A correlation in the Ising antiferromagnet on the hyperhoneycomb lattice

The infinite hyperhoneycomb lattice has sites A, B, C and D in each cell (x,y,z). The bonds are A–B, A–B(0,−1,0), A–D(0,0,−1), B–C, C–D, C–D(−1,0,0) and their translates, where a bare letter means cell 0. Each site has a spin + or −, and δᵢⱼ is 1 for equal spins and 0 otherwise. The Boltzmann weight has a factor (1/2)^δᵢⱼ for each bond. Up to a shift of the energy's zero, that is H = −ΣJσᵢσⱼ with βJ = −0.347. Bound ⟨δᵢⱼ⟩ on sites C and D, averaged over the lattice's symmetries, in any periodic Gibbs state.

Bounds are rounded outwards (lower ones down, upper ones up), and the gaps between them come from the printed numbers.

Averaging over lattice symmetries and reversing all spins keeps a state Gibbs. In a Gibbs state any finite set of free sites has Boltzmann probabilities given its boundary (the Dobrushin–Lanford–Ruelle equations), but the boundary's distribution is unknown. So any quantity's average lies between its least and greatest conditional mean, and terms that average to zero by symmetry may be added to it first. The tables give these conditional means, with one boundary state for each distinct row of means, and in each ⟨X⟩ is the wanted average.

Let site 0 = A be free, with the boundary 1 = B, 2 = B(0,−1,0), 3 = D(0,0,−1). Take X = (δ₀₁ + δ₀₂)/2.
boundary | odds +:− | X
+++ | 1:8 | 1/9
++− | 1:2 | 1/3
+−+ | 1:2 | 1/2
X is least at +++, so ⟨X⟩ ≥ 1/9. X is greatest at +−+, so ⟨X⟩ ≤ 1/2.

Let sites 0 = B(0,−1,0) and 1 = A be free, with the boundary 2 = A(0,−1,0), 3 = C(0,−1,0), 4 = B, 5 = D(0,0,−1). Take X = δ₀₁ and Y = (δ₀₂ + δ₁₄)/2. By symmetry ⟨X⟩ = ⟨Y⟩.
boundary | odds ++:+−:−+:−− | X | Y | X + (2/3)(X − Y) | X − (4/9)(X − Y)
++++ | 1:8:8:16 | 17/33 | 3/11 | 0.677 | 11/27
+++− | 1:2:8:4 | 1/3 | 2/5 | 0.289 | 0.363
++−+ | 1:2:8:4 | 1/3 | 3/10 | 0.356 | 0.319
++−− | 2:1:16:2 | 4/21 | 1/7 | 2/9 | 0.169
+−+− | 1:2:2:1 | 1/3 | 1/2 | 2/9 | 11/27
X + (2/3)(X − Y) is least at ++−− and +−+−, so ⟨X⟩ ≥ 2/9. X − (4/9)(X − Y) is greatest at ++++ and +−+−, so ⟨X⟩ ≤ 11/27.

Let sites 0 = A, 1 = B and 2 = A(0,1,0) be free, with the boundary 3 = B(0,−1,0), 4 = D(0,0,−1), 5 = C, 6 = B(0,1,0), 7 = D(0,1,−1). Take X = (δ₀₁ + δ₁₂)/2, Y = (δ₀₅ + δ₂₅)/2 and V = (δ₃₄ + δ₆₇)/2. By symmetry ⟨Y⟩ = ⟨V⟩.
boundary | odds +++:++−:+−+:+−−:−++:−+−:−−+:−−− | X | Y | V | X − (1/6)(Y − V) | X + (1/14)(Y − V)
+++++ | 1:8:8:16:8:64:16:32 | 19/51 | 11/51 | 1 | 0.503 | 0.317
++++− | 1:2:8:4:8:16:16:8 | 8/21 | 8/21 | 1/2 | 0.401 | 0.372
+++−− | 2:1:16:2:16:8:32:4 | 7/18 | 29/54 | 1 | 0.466 | 0.356
++−++ | 1:8:2:4:8:64:4:8 | 7/33 | 28/33 | 1 | 47/198 | 0.201
++−+− | 1:2:2:1:8:16:4:2 | 7/24 | 17/24 | 1/2 | 0.257 | 0.307
+−++− | 1:2:8:4:2:4:4:2 | 1/3 | 5/9 | 0 | 0.241 | 47/126
X − (1/6)(Y − V) is least at ++−++, so ⟨X⟩ ≥ 47/198. X + (1/14)(Y − V) is greatest at +−++−, so ⟨X⟩ ≤ 47/126.

Let sites 0 = B(0,−1,0), 1 = C(0,−1,0) and 2 = A be free, with the boundary 3 = A(0,−1,0), 4 = D(0,−1,0), 5 = D(−1,−1,0), 6 = B, 7 = D(0,0,−1). Take X = δ₀₂, Y = δ₁₂, V = δ₆₇ and W = (δ₀₄ + δ₀₅)/2. By symmetry ⟨Y⟩ = ⟨V⟩ and ⟨W⟩ = ⟨Y⟩.
boundary | odds +++:++−:+−+:+−−:−++:−+−:−−+:−−− | X | Y | V | W | X − (1/12)(Y − V) + (4/11)(W − Y) | X + (2/23)(Y − V) − (1/8)(W − Y)
+++++ | 1:8:8:64:8:16:16:32 | 19/51 | 35/51 | 1 | 9/17 | 0.342 | 0.365
++++− | 1:2:8:16:8:4:16:8 | 1/3 | 11/21 | 0 | 3/7 | 0.255 | 755/1932
+++−− | 2:1:16:8:16:2:32:4 | 8/27 | 10/27 | 1 | 1/3 | 0.335 | 0.246
++−++ | 1:8:2:16:8:16:4:8 | 3/7 | 11/21 | 1 | 1/2 | 0.460 | 0.390
++−+− | 1:2:2:4:8:4:4:2 | 1/3 | 5/9 | 0 | 1/2 | 0.267 | 0.389
++−−− | 2:1:4:2:16:2:8:1 | 1/4 | 7/12 | 1 | 1/2 | 0.2544 | 0.224
+−−++ | 2:16:1:8:16:32:2:4 | 13/27 | 10/27 | 1 | 2/3 | 0.642 | 0.390
+−−+− | 2:4:1:2:16:8:2:1 | 1/3 | 7/12 | 0 | 3/4 | 0.345 | 0.363
+−−−− | 8:4:4:2:64:8:8:1 | 7/33 | 25/33 | 1 | 9/11 | 277/1089 | 0.183
X − (1/12)(Y − V) + (4/11)(W − Y) is least at +−−−−, so ⟨X⟩ ≥ 277/1089. X + (2/23)(Y − V) − (1/8)(W − Y) is greatest at ++++−, so ⟨X⟩ ≤ 755/1932.

Using every such identity gives a linear program for the boundary states' probabilities. Each row below adds one set of free sites, which replaces any that it contains. Gaps are relative to |⟨δᵢⱼ⟩ − 1/2|, the distance from random states, which is 0.166 at the Monte Carlo estimate ⟨δᵢⱼ⟩ ≈ 0.334.
region added | unknowns | ⟨δᵢⱼ⟩ ≥ | ⟨δᵢⱼ⟩ ≤ | gap | time
each single site | 3 | 0.111 | 0.500 | 234% | 0.01 s
B(0,−1,0), A | 6 | 0.222 | 0.408 | 112% | 0.01 s
D(0,0,−1), A | 10 | 0.222 | 0.408 | 112% | 0.02 s
A, B, A(0,1,0) | 14 | 0.248 | 0.373 | 75% | 0.03 s
B(0,−1,0), C(0,−1,0), A | 22 | 0.267 | 0.368 | 61% | 0.06 s
B(0,−1,0), A, B, A(0,1,0) | 32 | 0.278 | 0.364 | 52% | 0.06 s
A, B, A(0,1,0), B(0,1,0), A(0,2,0) | 48 | 0.281 | 0.362 | 49% | 0.09 s
B(0,−1,0), A, B, A(0,1,0), B(0,1,0), A(0,2,0) | 84 | 0.282 | 0.361 | 48% | 0.2 s
A, B, A(0,1,0), B(0,1,0), A(0,2,0), B(0,2,0), A(0,3,0) | 148 | 0.282 | 0.361 | 48% | 0.7 s
B(0,−1,0), A, B, A(0,1,0), B(0,1,0), A(0,2,0), B(0,2,0), A(0,3,0) | 284 | 0.282 | 0.361 | 48% | 3 s

In row 8, the range is [0.237, 0.425] from one region and its own symmetries alone, the same with identities between single sites and [0.282, 0.361] with those between pairs. With the weight (1/2)^(δᵢⱼ) changed to w^(δᵢⱼ), row 8 gives [0.025, 0.290] at w = 1/5, [0.122, 0.318] at w = 1/3, [0.388, 0.409] at w = 2/3 and [0.442, 0.447] at w = 4/5.